How much charge puts NeF¹⁸⁺'s 1sσ level at −1250/9?

An electron in ℝ³ has H = −½Δ − λ(10/r_A + 9/r_B) in atomic units, with A and B fixed 0.06 apart. 1sσ is the lowest level with axial angular momentum 0. We enclose the coupling λ at which its energy is −1250/9.

Bounds are rounded outwards (lower ones down, upper ones up), and the denominator ⟨P·WP⟩ is rounded down. Gaps come from the printed bounds.

Put ξ = (r_A+r_B)/0.06, η = (r_B−r_A)/0.06 and ψ = e^(−0.5ξ)P(ξ,η). Times 2r_Ar_B, the equation becomes LP = λWP, with W = 1.14ξ + 0.06η ≥ 1.08 and
LP = −(ξ²−1)(P_ξξ − P_ξ) − 2ξ(P_ξ − 0.5P) − (1−η²)(P_ηη − 0.25P) + 2ηP_η.
L is symmetric for the weight e^(−ξ), under which ξ and η are independent, with ⟨ξ⟩ = 2, ⟨ξ²⟩ = 5, ⟨ξ³⟩ = 16, ⟨ξ⁴⟩ = 65, ⟨η²⟩ = 1/3, ⟨η⁴⟩ = 1/5, ⟨η⁶⟩ = 1/7 and ⟨η⁸⟩ = 1/9.

λ is the lowest eigenvalue of this problem, and Temple's bound needs a floor ρ under the second. The values of 1/λ are the eigenvalues of the attraction relative to −½Δ + 1250/9. For one charge Z they are (3/50)Z times 1 (once), 1/2, 1/3, …, from hydrogen's levels at m = 0. By Weyl's inequality, the sum's second is at most A's second plus B's first. So 1/λ₂ ≤ (3/5)(1/2) + (27/50)(1), and ρ = 25/21 will do. Adding the two top ones already gives λ ≥ 50/57.

L acts as
L(1) = 0.25 + ξ − 0.25η²,
L(η²) = −2 + 6.25η² + ξη² − 0.25η⁴,
L(ξ) = −1 − 1.75ξ + 2ξ² − 0.25ξη²,
L(η) = 2.25η + ξη − 0.25η³,
so P = 42 + ξ + η + 2η² has LP = 5.5 + 40.25ξ + 2.25η + 2ξ² + ξη + 2η² + 1.75ξη² − 0.25η³ − 0.5η⁴ and WP = 47.88ξ + 2.52η + 1.14ξ² + 1.2ξη + 0.06η² + 2.28ξη² + 0.12η³.
Then ⟨P·LP⟩/⟨P·WP⟩ ≈ 4420.524/4658.632, the mean, is between 0.94888 and 0.94889, so λ ≤ 0.94889. The residual f = LP − 0.95WP is
5.5 − 5.236ξ − 0.144η + 0.917ξ² − 0.14ξη + 1.943η² − 0.416ξη² − 0.364η³ − 0.5η⁴.
Averaged over η, f² is about 36.826 − 65.087ξ + 40.000ξ² − 9.8571ξ³ + 0.84089ξ⁴, and its exact coefficients give ⟨f²⟩ ≤ 3.60. The variance is at most ⟨f²/W⟩/⟨P·WP⟩, and W ≥ 1.08 puts that under 3.60/(1.08×4658.632) ≤ 0.000716. Temple's bound, mean − variance/(ρ − mean), is λ ≥ 0.94888 − 0.000716/(25/21 − 0.94889) ≥ 0.9459.

Goerisch's device recovers what W ≥ 1.08 wastes: for any polynomial w, ⟨f²/W⟩ ≤ 2⟨fw⟩ − ⟨Ww²⟩ + ⟨(f−Ww)²⟩/1.08. From 3.34 at w = 0, the best w of degrees (0,1) in ξ and η gives 3.27 (λ ≥ 0.94597), (1,2) gives 1.66 (λ ≥ 0.94740), (1,4) gives 1.66 (λ ≥ 0.94740), (2,6) gives 1.18 (λ ≥ 0.94783) and (4,8) gives 0.963 (λ ≥ 0.94802).

At w = 0, dropping any term but the 42 from 42 + ξ + η + 2η² leaves [0.937, 0.950] without 2η², [0.937, 0.950] without ξ and [0.9444, 0.9492] without η.

Lehmann's method maximizes Temple's bound over all P of given degrees in ξ and η, still with ρ = 25/21. The small w has the same degrees as P, and the large w, which the gap refers to, one more in ξ and two more in η. Each row raises whichever degree turns out to help more.
degrees | λ ≥ (small w) | λ ≥ (large w) | λ ≤ | gap/λ | time
(0,0) | 0.931 | 0.938 | 0.951 | 1.4% | 1 ms
(1,0) | 0.9372 | 0.9424 | 0.9496 | 0.76% | 2 ms
(2,0) | 0.9382 | 0.9432 | 0.9495 | 0.66% | 3 ms
(2,1) | 0.9396 | 0.9438 | 0.9493 | 0.58% | 7 ms
(2,2) | 0.94846 | 0.94856 | 0.94881 | 0.026% | 10 ms
(3,2) | 0.948696 | 0.948726 | 0.948801 | 0.0079% | 20 ms
(4,2) | 0.948760 | 0.948771 | 0.948799 | 0.0030% | 40 ms
(5,2) | 0.948781 | 0.948786 | 0.948798 | 0.0013% | 60 ms

By scaling, charges 10 and 9 at the distance 0.06λ have the energy (−1250/9)/λ². By the virial theorem, distance times energy falls as they part, so NeF¹⁸⁺ at 0.06 has 1sσ below (−1250/9)/0.948798 ≤ −146.3.